He⁺ in a slab of width 5.5, m = 2: a lower bound from the local energy, built term by term

An electron moves at distance r from a nucleus of charge 2 fixed at the origin. A hard wall confines it to −1.5 ≤ z ≤ 4. E is the lowest level with angular momentum 2 about the z axis. In atomic units
  H = −∇²/2 + V, with V = −2/r.
A large variational calculation gives E ≈ −0.101596 (computed). The task is to prove a lower bound without a basis set.

The configurations are |z| ≤ r with −1.5 ≤ z ≤ 4. The lowest state is unique and has no nodes beyond those that its symmetry forces, so it is χ times a function of r and z, where χ = (x + iy)². As ∇²χ = 0, ∇²(χf) = χΔf, where Δf = ∇²f + 2∇χ·∇f/χ. Then
  |∇r|² = 1, |∇z|² = 1, ∇r·∇z = z/r, Δr = 6/r, Δz = 0.

The local energy of φ = χ exp(−S) is
  W = Hφ/φ = V + ΔS/2 − |∇S|²/2.
For any state ψ of this form, integration by parts gives ⟨ψ|H − W|ψ⟩ = ∫|∇ψ − ψ∇φ/φ|²/2 ≥ 0, so E ≥ inf W (Barta's inequality). Here S must be finite inside the region. It may have cusps, but no kink across a surface, which would add a delta function to W. W is concave in the coefficients of S, so optimizing them is a convex problem with one constraint for each configuration, and only a few constraints are active. Adding a multiple of f to S changes W at the rate Δf/2 − ∇S·∇f. It can raise the best bound by at most its coefficient times the sum of these rates, weighted by the active constraints' Lagrange multipliers. Limits are for ε → 0⁺. Where W diverges, the constraint is that its leading coefficient is not negative, and the rates are those of that coefficient. The rates use the printed coefficients. Multipliers and optimized values are only computed. The multipliers add up to 1, apart from those where W diverges, and negligible ones are left out. “Proved” means that W ≥ the bound, with its denominators cleared, was verified rigorously for all configurations by Bernstein subdivision. Proved bounds are rounded down, and the gaps and their percentages come from the bounds and E as printed.

Start with S = αr + βz + γ ln(1.5 + z) + δ ln(4 − z), for which
  W = (3α − 2)/r − α²/2 − γ/(2(1.5 + z)²) − δ/(2(4 − z)²) − (β + γ/(1.5 + z) − δ/(4 − z))²/2 − αz(β + γ/(1.5 + z) − δ/(4 − z))/r.
With δ = −0.3, γ = −0.3, β = −0.05 and α = 0.7, E ≥ −0.207 is proved, which leaves a gap of 0.11 to the computed E.
At the optimum, the active constraints are:
  (1) r = 1/ε + 1, z = 1 (far away, at 90° to +z): W → −α²/2 − β²/2 − 2βγ/5 + βδ/3 − 2γ²/25 + 2γδ/15 − δ²/18 − 2γ/25 − δ/18, multiplier 0.63
  (2) r = 2.97, z = 2.97 (along +z): multiplier 0.23
  (3) r = 0.77, z = −0.77 (along −z): multiplier 0.14
Constraint (1) lies on r = 1/ε + z, where
  W → −α²/2 − γ/(2(1.5 + z)²) − δ/(2(4 − z)²) − (β + γ/(1.5 + z) − δ/(4 − z))²/2.

Each new term comes from a scan of simple ones, with constants sized from the variational wave function. Every candidate in turn is added, with all the coefficients roughly optimized, and one is picked by how much of the gap it closes, with a penalty for a long Δf. The other candidates shown are sampled afterwards, favouring those that gain, but leaving out any that beat it or nearly tie. Pairs of the candidates shown are tried too, though some may be skipped. A pair is kept only if it looks clearly better than those tried that include the term picked and have no tiny coefficient. The search also tries dropping a term that it added earlier, or changing any constant in it. These tries are reported only when they are adopted.

Round 1. About 50 candidates are tried for a term ηf, including these:
  f = ln(10 + r²), Δf = 14/(10 + r²) − 4r²/(10 + r²)².
  f = z³/(5 + r)², Δf = 6z/(5 + r)² − 24z³/(r(5 + r)³) + 6z³/(5 + r)⁴.
  f = 1/(2 + r + z), Δf = −6/(r(2 + r + z)²) + 4/(2 + r + z)³ + 4z/(r(2 + r + z)³).
  f = z²/(2 + r), Δf = 2/(2 + r) − 10z²/(r(2 + r)²) + 2z²/(2 + r)³.
  f = r², Δf = 14. It makes ε²W → −2η² at r = 1/ε, z = 0, so η = 0.
  f = 1/(3 + r − z), Δf = −6/(r(3 + r − z)²) + 4/(3 + r − z)³ − 4z/(r(3 + r − z)³).
With all the coefficients optimized again:
  f | rates at (1), (2), (3) | weighted sum | best η | bound
  ln(10 + r²) | 0, 0.046, 0.49 | 0.079 | 0.23 | −0.192
  z³/(5 + r)² | 0, −0.32, 0.020 | −0.071 | −0.65 | −0.177
  1/(2 + r + z) | 0, 0.020, −0.97 | −0.13 | −1.6 | −0.152
  z²/(2 + r) | 0, −1.1, −0.64 | −0.34 | −0.39 | −0.145
  1/(3 + r − z) | 0, −0.11, −0.040 | −0.031 | −1.9 | −0.177
Keep z²/(2 + r), so that S = αr + βz + γ ln(1.5 + z) + δ ln(4 − z) + ηz²/(2 + r).
With η = −0.4, δ = −0.93, γ = −0.9, β = 0.03 and α = 0.69, E ≥ −0.147 is proved, which leaves a gap of 0.045.
At the optimum, the active constraints are:
  (1) r = 5.5, z = 1.2 (at 77° to +z): multiplier 0.93
  (2) r = 0.97, z = −0.97 (along −z): multiplier 0.04
  (3) r = 0.44, z = −0.44 (along −z): multiplier 0.02
  (4) r = 3.66, z = 3.66 (along +z): multiplier 0.01
Constraint (2) lies on r = −z, where
  W = (2 − 3α)/z + η/(2 − z) + 5ηz/(2 − z)² + ηz²/(2 − z)³ − γ/(2(1.5 + z)²) − δ/(2(4 − z)²) − (α − β − 2ηz/(2 − z) − ηz²/(2 − z)² − γ/(1.5 + z) + δ/(4 − z))²/2.

Round 2. About 45 candidates are tried for a term ζf, including these:
  f = r². It makes ε²W → −2ζ² at r = 1/ε, z = 0, so ζ = 0.
  f = z/(10 + r²), Δf = 8r²z/(10 + r²)³ − 18z/(10 + r²)².
  f = z⁴, Δf = 12z².
  f = 1/(2 + r + z).
  f = z³/(20 + r)³, Δf = 6z/(20 + r)³ − 36z³/(r(20 + r)⁴) + 12z³/(20 + r)⁵.
  f = z², Δf = 2.
With all the coefficients optimized again:
  f | rates at (1), (2), (3), (4) | weighted sum | best ζ | bound
  z/(10 + r²) | −0.00024, 0.22, 0.15, −0.027 | 0.011 | 1.5 | −0.134
  z⁴ | 8.3, −1.5, 0.76, −490 | 2.8 | no gain (meaning under about 1% of what is left to gain)
  1/(2 + r + z) | 0.0062, −0.77, −1.7, 0.063 | −0.058 | −1.1 | −0.131
  z³/(20 + r)³ | 0.00020, 0.00034, −0.000057, −0.0074 | 0.00012 | 69 | −0.142
  z² | 0.87, −2.8, −0.028, −20 | 0.50 | 0.034 | −0.136
Some of their pairs, including the one that looked best, as ζf + κg:
  f | g | best ζ, κ | bound
  z/(10 + r²) | 1/(2 + r + z) | 1.2, −0.70 | −0.130
  z³/(20 + r)³ | z² | −10, 0.036 | −0.136
  z⁴ | 1/(2 + r + z) | −0.0013, −1.4 | −0.123
  z/(10 + r²) | z² | 2.0, 0.049 | −0.119
Keep z/(10 + r²) and z², so that S = αr + βz + γ ln(1.5 + z) + δ ln(4 − z) + ηz²/(2 + r) + ζz/(10 + r²) + κz².
With κ = 0.05, ζ = 2, η = −0.46, δ = −0.74, γ = −0.88, β = −0.087 and α = 0.708, E ≥ −0.1193 is proved, which leaves a gap of 0.018.
At the optimum, the active constraints are:
  (1) r = 2.8, z = 0.7 (at 76° to +z): multiplier 0.49
  (2) r = 8, z = 0.03 (at 90° to +z): multiplier 0.23
  (3) r = 8.34, z = 2.44 (at 73° to +z): multiplier 0.23
  (4) r = 3.4, z = 3.4 (along +z): multiplier 0.04
  (5) r = 1.2, z = −1.2 (along −z): multiplier 0.01
Constraint (4) lies on r = z, where
  W = (3α − 2)/z + κ − 9ζz/(10 + z²)² + 4ζz³/(10 + z²)³ + η/(2 + z) − 5ηz/(2 + z)² + ηz²/(2 + z)³ − γ/(2(1.5 + z)²) − δ/(2(4 − z)²) − (α + β + 2κz + ζ/(10 + z²) − 2ζz²/(10 + z²)² + 2ηz/(2 + z) − ηz²/(2 + z)² + γ/(1.5 + z) − δ/(4 − z))²/2.

Round 3. About 40 candidates are tried for a term νf, including these:
  f = 1/(1 + r − z), Δf = −6/(r(1 + r − z)²) + 4/(1 + r − z)³ − 4z/(r(1 + r − z)³).
  f = z/(100 + r²), Δf = 8r²z/(100 + r²)³ − 18z/(100 + r²)².
  f = ln(1 + r − z), Δf = 6/(r(1 + r − z)) − 2/(1 + r − z)² + 2z/(r(1 + r − z)²).
  f = z⁴/(2 + r), Δf = 12z²/(2 + r) − 14z⁴/(r(2 + r)²) + 2z⁴/(2 + r)³.
  f = z⁴.
  f = z/(30 + r²), Δf = 8r²z/(30 + r²)³ − 18z/(30 + r²)².
With all the coefficients optimized again:
  f | rates at (1), (2), (3), (4), (5) | weighted sum | best ν | bound
  1/(1 + r − z) | 0.0097, 0.012, 0.0043, −0.88, 0.46 | −0.022 | −0.056 | −0.1182
  z/(100 + r²) | 0.000076, 0.0027, −0.0020, −0.014, 0.033 | −0.000032 | no gain
  ln(1 + r − z) | 0.048, −0.099, −0.014, 0.88, −1.4 | 0.019 | 0.064 | −0.1183
  z⁴/(2 + r) | 0.61, 0.00054, 1.1, −35, −4.9 | −0.90 | −0.0068 | −0.1151
  z⁴ | 3.0, 0.0054, 11, −180, −14 | −3.3 | −0.00098 | −0.1171
  z/(30 + r²) | −0.00115, 0.00476, −0.00260, −0.0327, 0.106 | −0.00031 | no gain
Keep z⁴/(2 + r), so that S = αr + βz + γ ln(1.5 + z) + δ ln(4 − z) + ηz²/(2 + r) + ζz/(10 + r²) + κz² + νz⁴/(2 + r).
With ν = −0.007, κ = 0.046, ζ = 1.8, η = −0.4, δ = −0.95, γ = −0.828, β = −0.1617 and α = 0.697, E ≥ −0.1157 is proved, which leaves a gap of 0.014.
At the optimum, the active constraints are:
  (1) r = 2.7, z = 0.8 (at 73° to +z): multiplier 0.401
  (2) r = 6.49, z = 2.24 (at 70° to +z): multiplier 0.36
  (3) r = 8.36, z = −0.23 (at 92° to +z): multiplier 0.21
  (4) r = 1.12, z = −1.12 (along −z): multiplier 0.02
  (5) r = 3.66, z = 3.66 (along +z): multiplier 0.009

Round 4. About 35 candidates are tried for a term τf, including these:
  f = z/(100 + r²).
  f = z³/r², Δf = 6z/r² − 18z³/r⁴.
  f = z³/(2 + r)², Δf = 6z/(2 + r)² − 24z³/(r(2 + r)³) + 6z³/(2 + r)⁴.
  f = z³/(2 + r)³, Δf = 6z/(2 + r)³ − 36z³/(r(2 + r)⁴) + 12z³/(2 + r)⁵.
One more from the sample is left out, because its weighted sum of rates is unreliable.
With all the coefficients optimized again:
  f | rates at (1), (2), (3), (4), (5) | weighted sum | best τ | bound
  z/(100 + r²) | −0.000520, −0.00254, 0.00343, 0.0259, −0.0222 | −0.000084 | no gain
  z³/r² | 0.27, 0.024, −0.0085, 7.9, −4.6 | 0.23 | 0.014 | −0.1125
  z³/(2 + r)² | 0.095, 0.011, −0.0056, 0.87, −2.5 | 0.036 | 0.19 | −0.1108
  z³/(2 + r)³ | 0.019, 0.0018, −0.00054, 0.30, −0.35 | 0.011 | 0.62 | −0.1103
Keep z³/(2 + r)³, so that S = αr + βz + γ ln(1.5 + z) + δ ln(4 − z) + ηz²/(2 + r) + ζz/(10 + r²) + κz² + νz⁴/(2 + r) + τz³/(2 + r)³.
With τ = 0.6, ν = −0.0095, κ = 0.04, ζ = 1.8, η = −0.436, δ = −0.994, γ = −0.927, β = −0.13 and α = 0.69, E ≥ −0.1107 is proved, which leaves a gap of 0.0091.

In all, S = 0.69r − 0.13z − 0.927 ln(1.5 + z) − 0.994 ln(4 − z) − 0.436z²/(2 + r) + 1.8z/(10 + r²) + 0.04z² − 0.0095z⁴/(2 + r) + 0.6z³/(2 + r)³
gives E ≥ −0.1107. The gap is 8.6% of the first one. Optimized, all the terms give −0.1103, and leaving out one that was added earlier would give:
  without z²/(2 + r): −0.172
  without z/(10 + r²): −0.134
  without z²: −0.127
  without z⁴/(2 + r): −0.1188